The one-dimensional exponential model of H₃

Three electrons on a continuous line repel by w(r) = exp(−r/3), in atomic units. Fixed nuclei of charges 1, 1 and 1 at x = −3.25, −0.75 and 3.25 attract each with v(x) = −exp(−|x + 3.25|/3) − exp(−|x + 0.75|/3) − exp(−|x − 3.25|/3). E is the lowest doublet, and E′ the lowest quartet. Nuclear repulsion is not included.

Bounds, including those on v, orbital energies and Onsager's cost, are rounded outwards (lower ones down, upper ones up). Gaps and the percentage recovered come from the printed numbers.

Cutting the line at ±14 with Neumann conditions can only lower E, and v ≥ −0.044 outside. With one, two or three electrons out there, their repulsion dropped and the rest bounded as below, the energy is at least −2.335 − 0.044 = −2.379, −1.429 − 2 × 0.044 = −1.517 or −3 × 0.044 = −0.132. So a lower bound for |x| < 14 holds on the whole line, up to −2.379.

At the nuclei, v(−3.25) = −1 − exp(−5/6) − exp(−13/6) = −1.549, v(−0.75) = −exp(−5/6) − 1 − exp(−4/3) = −1.698 and v(3.25) = −exp(−13/6) − exp(−4/3) − 1 = −1.378. Inside the cuts, orbitals 1 to 4 have energies of at least −1.429, −1.166, −0.996, −0.710. Dropping w gives E ≥ −2 × 1.429 − 1.166 = −4.024.

Onsager: w is positive definite, so the three electrons with countercharges 0.8, 0.9 and 0.8 at −3.25, −0.75 and 3.25 have energy ≥ 0, self-terms included. In place of their repulsion, v becomes −0.2 exp(−|x + 3.25|/3) − 0.1 exp(−|x + 0.75|/3) − 0.2 exp(−|x − 3.25|/3), at a cost of ½(3 + 0.8² + 0.9² + 0.8²)w(0) + 0.72w(2.5) + 0.72w(4) + 0.64w(6.5) ≤ 3.122. The new levels inside the cuts give E ≥ −2 × 0.196 − 0.125 − 3.122 = −3.639, recovering 33% of w's effect (about 1.15).

A preliminary trial state gives E ≤ −2.87. Bazley's inequality w ≥ P[P(w + c)⁻¹P]⁻¹P − c holds for any projection P and shift c > 0. If P keeps the orbital products with energy under the cutoff −2.87 + 3c, all others stay at or above −2.87, and a finite matrix gives the bound. Projected singly, the pairs in the orbitals (1,1,2), even or odd under exchange, would trade means for harmonic means:
pair | number | ⟨w⟩ | 1/⟨1/(w + 0.02)⟩ − 0.02
(1,1) even | 1 | 0.647 | 0.560
(1,2) odd | 1.5 | 0.454 − 0.097 ≈ 0.357 | 0.285
(1,2) even | 0.5 | 0.454 + 0.097 ≈ 0.551 | 0.420
First order is about −4.024 + 0.647 + 1.5 × 0.357 + 0.5 × 0.551 ≈ −2.566. The cutoff −2.81 keeps 30 doublets and gives −2.875. The best trial state's main configurations in the first eight orbitals have these uncertified weights.
orbitals | energy | in that matrix's lowest state | in the best trial state
(1,1,2) | −2 × 1.429 − 1.166 = −4.024 | 0.4545 | 0.4489
(1,1,3) | −2 × 1.429 − 0.996 = −3.854 | 0.2326 | 0.2292
(1,2,3) | −1.429 − 1.166 − 0.996 = −3.591 | 0.1344 | 0.1346
(1,1,4) | −2 × 1.429 − 0.710 = −3.568 | 0.0882 | 0.0891
(1,3,4) | −1.429 − 0.996 − 0.710 = −3.135 | 0.0237 | 0.0241
(2,2,3) | −2 × 1.166 − 0.996 = −3.328 | 0.0098 | 0.0106
(1,2,2) | −1.429 − 2 × 1.166 = −3.761 | 0.0103 | 0.0096
all others | – | 0.0465 | 0.0539

Rayleigh–Ritz with walls at ±14 gives upper bounds, and gaps are relative to w's effect, 1.15.
c | cutoff | Neumann states | lower | upper | gap | time
0.02 | −2.81 | 30 | −2.875 | −2.863 | 1.0% | 30 ms
0.2 | −2.27 | 83 | −2.8718 | −2.8700 | 0.16% | 40 ms
0.5 | −1.37 | 310 | −2.87113 | −2.87043 | 0.061% | 80 ms
1 | 0.13 | 1183 | −2.87083 | −2.87054 | 0.025% | 0.73 s
So −2.87083 ≤ E ≤ −2.87054. The trial state has ⟨Σw⟩ ≈ 0.936 and largest natural occupations 1.880, 1.000, 0.113, 0.005, with 1.02, 0.99 and 0.99 electrons nearest to x = −3.25, −0.75 and 3.25.

The same method encloses the other state.
state | bound without w (inside the cuts) | main orbitals and weight | lower | upper | minus E
lowest quartet | −3.591 | (1,2,3), 80% | −2.724933 | −2.724904 | [0.145607, 0.145926]

Moving the three nuclei gives:
spacings | nuclear repulsion | that plus E | E′ − E
1.5, 3 | w(1.5) + w(3) + w(4.5) = 1.1975 | [−2.06531, −2.06443] | [0.30004, 0.30109]
2, 3.5 | w(2) + w(3.5) + w(5.5) = 0.9847 | [−2.07037, −2.06971] | [0.21503, 0.21582]
2.5, 4 | w(2.5) + w(4) + w(6.5) = 0.812754 | [−2.05808, −2.05778] | [0.145607, 0.145926]
3, 4.5 | w(3) + w(4.5) + w(7.5) = 0.6731 | [−2.04018, −2.03972] | [0.09227, 0.09278]
4, 5.5 | w(4) + w(5.5) + w(9.5) = 0.4656 | [−2.00965, −2.00951] | [0.02978, 0.02997]
So along this path the total has a local minimum between (1.5, 3) and (2.5, 4).